Quantum bond vibrations in a C₁₆H₁₂²⁺ skeleton with one five-membered ring and two six-membered rings

In a Su–Schrieffer–Heeger model without Coulomb terms, 14 π electrons in all, each of spin ½, move on 16 carbon atoms, bonded along 1–2–3–4–5–6–7–8–3, 2–11–10–9–4, 10–12–13–14–15–16–12. The one-electron matrix h has −t on each of the 18 bonds, and each t is the coordinate of its own untruncated oscillator, with the potential (t − 1)²/κ and the quantum ω. In units of an unstrained bond's hopping, κ = 0.6 and ω = 0.2. Enclose the ground energy E, counted from the free oscillators' zero-point energy.

Bounds are rounded outwards (lower ones down, upper ones up), and both terms of a bond's energy are rounded so as to lower it. The tables' gaps come from the printed numbers.

At t = 1, det(x + h) = x(x² + x − 1)(x¹³ − x¹² − 16x¹¹ + 15x¹⁰ + 97x⁹ − 84x⁸ − 283x⁷ + 223x⁶ + 416x⁵ − 293x⁴ − 290x³ + 179x² + 75x − 40). The occupied Hückel levels are −2.423, −2.122, −1.674, −1.447, −1.109, −0.838, −0.618, which before rounding give −20.464. A Lewis structure that doubles 2–11, 4–9, 5–6, 7–8, 10–12, 13–14, 15–16, at t = 1.6, gives E ≤ −7·2.6 = −18.2.

At any geometry the electrons' energy is at least −tr|X| − 2μ, with X = h − μ, and tr|X| ≤ tr(A + XA⁻¹X)/2 for every matrix A > 0. That is quadratic in the t's, so H lies above a set of softened harmonic oscillators. For μ = 0 and a diagonal A, each atom adds −A/2. A bond gains −ct², with c the mean of 1/A on its two atoms, and its ground energy is −c/(1 − κc) + (ω/2)(√(1 − κc) − 1).
A = 2.1, as in McClelland's bound, gives E ≥ −16·1.05 − 18(0.6667 + 0.0155) = −29.0796. Better, take A = 1.5 on the one atom with one bond, 2 on the ten atoms with two bonds and 2.4 on the five atoms with three bonds:
one bond of type 1–3: c = 13/24, 1 − κc = 27/40, energy −0.8025 − 0.0179
six bonds of type 2–2: c = 1/2, 1 − κc = 7/10, energy −0.7143 − 0.0164
eight bonds of type 2–3: c = 11/24, 1 − κc = 29/40, energy −0.6322 − 0.0149
three bonds of type 3–3: c = 5/12, 1 − κc = 3/4, energy −0.5556 − 0.0134
So E ≥ −(1·1.5 + 10·2 + 5·2.4)/2 − 1·0.8204 − 6·0.7307 − 8·0.6471 − 3·0.569 = −28.8384.

From above, relaxing the bonds to t = 1 + κp, with p the bond order, moves the levels to −3.21, −2.82, −2.29, −1.95, −1.47, −1.20, −1.06, at an elastic cost of 3.791. From the unrounded levels, that determinant gives E ≤ −24.215, and mixing in states with one phonon and one electron–hole pair gives E ≤ −24.336 (50 ms). The unrounded levels' HOMO–LUMO gap goes from 0.167 to 0.649. The tables give upper minus lower bound relative to the upper bound's gain over Hückel, here 3.872. The choice A = |X|, with μ at the Fermi level, makes the inequality exact at one geometry. At the relaxed one its diagonal is 1.32, 2.21, 2.08, 2.17, 1.80, 1.87, 1.85, 1.83, 1.71, 2.17, 1.69, 1.92, 1.72, 1.71, 1.71, 1.72. The first two rows are worked above, and the last bound is a separate certificate with a full matrix A.
A | E ≥ | gap
a number | −29.0796 | 123%
by number of bonds | −28.8384 | 116%
|X| with every t ≈ 1.34 | no bound: the oscillators are unstable | undefined
|X| at the relaxed geometry | no bound: the oscillators are unstable | undefined
optimized (30 ms) | −24.841 | 13%

The optimized A leaves frequencies of 0.32 to 0.85 times ω. Against the determinant it loses 0.626, 11% of that in the potential's minimum and 89% in zero-point energy, while the phonon admixture gains 0.121. Uncertified:
bonds | Hückel p | relaxed t | mean t in the lower bound
1–2 | 0.66 | 1.42 | 1.41
2–3 | 0.40 | 1.22 | 1.23
2–11 | 0.59 | 1.34 | 1.33
3–4 | 0.51 | 1.31 | 1.30
3–8 | 0.64 | 1.38 | 1.37
4–5 | 0.53 | 1.31 | 1.31
4–9 | 0.60 | 1.36 | 1.34
5–6 | 0.71 | 1.44 | 1.42
6–7 | 0.63 | 1.36 | 1.36
7–8 | 0.65 | 1.40 | 1.39
9–10 | 0.49 | 1.30 | 1.31
10–11 | 0.50 | 1.30 | 1.32
10–12 | 0.59 | 1.36 | 1.31
12–13, 12–16 | 0.38 | 1.21 | 1.25
13–14, 15–16 | 0.84 | 1.53 | 1.42
14–15 | 0.32 | 1.14 | 1.25

one change | range of relaxed t | E ≥, relaxed A | E ≥, optimized A | E ≤ | gap
ω = 0.03 | as above | unstable | −24.334 | −24.236 | 2.6%
ω = 0.3 | as above | unstable | −25.108 | −24.385 | 18%
ω = 0.5 | as above | unstable | −25.601 | −24.469 | 28%
ω = 1 | as above | unstable | −26.687 | −24.630 | 49%
κ = 0.1 | 1.03 to 1.08 | −21.257 | −21.241 | −21.111 | 20%
κ = 0.2 | 1.06 to 1.17 | −22.018 | −21.982 | −21.756 | 17%
κ = 0.3 | 1.08 to 1.26 | −22.766 | −22.707 | −22.401 | 16%
κ = 1.2 | 1.22 to 2.10 | unstable | −29.055 | −28.217 | 11%
κ = 1.5 | 1.24 to 2.38 | unstable | −31.164 | −30.166 | 10%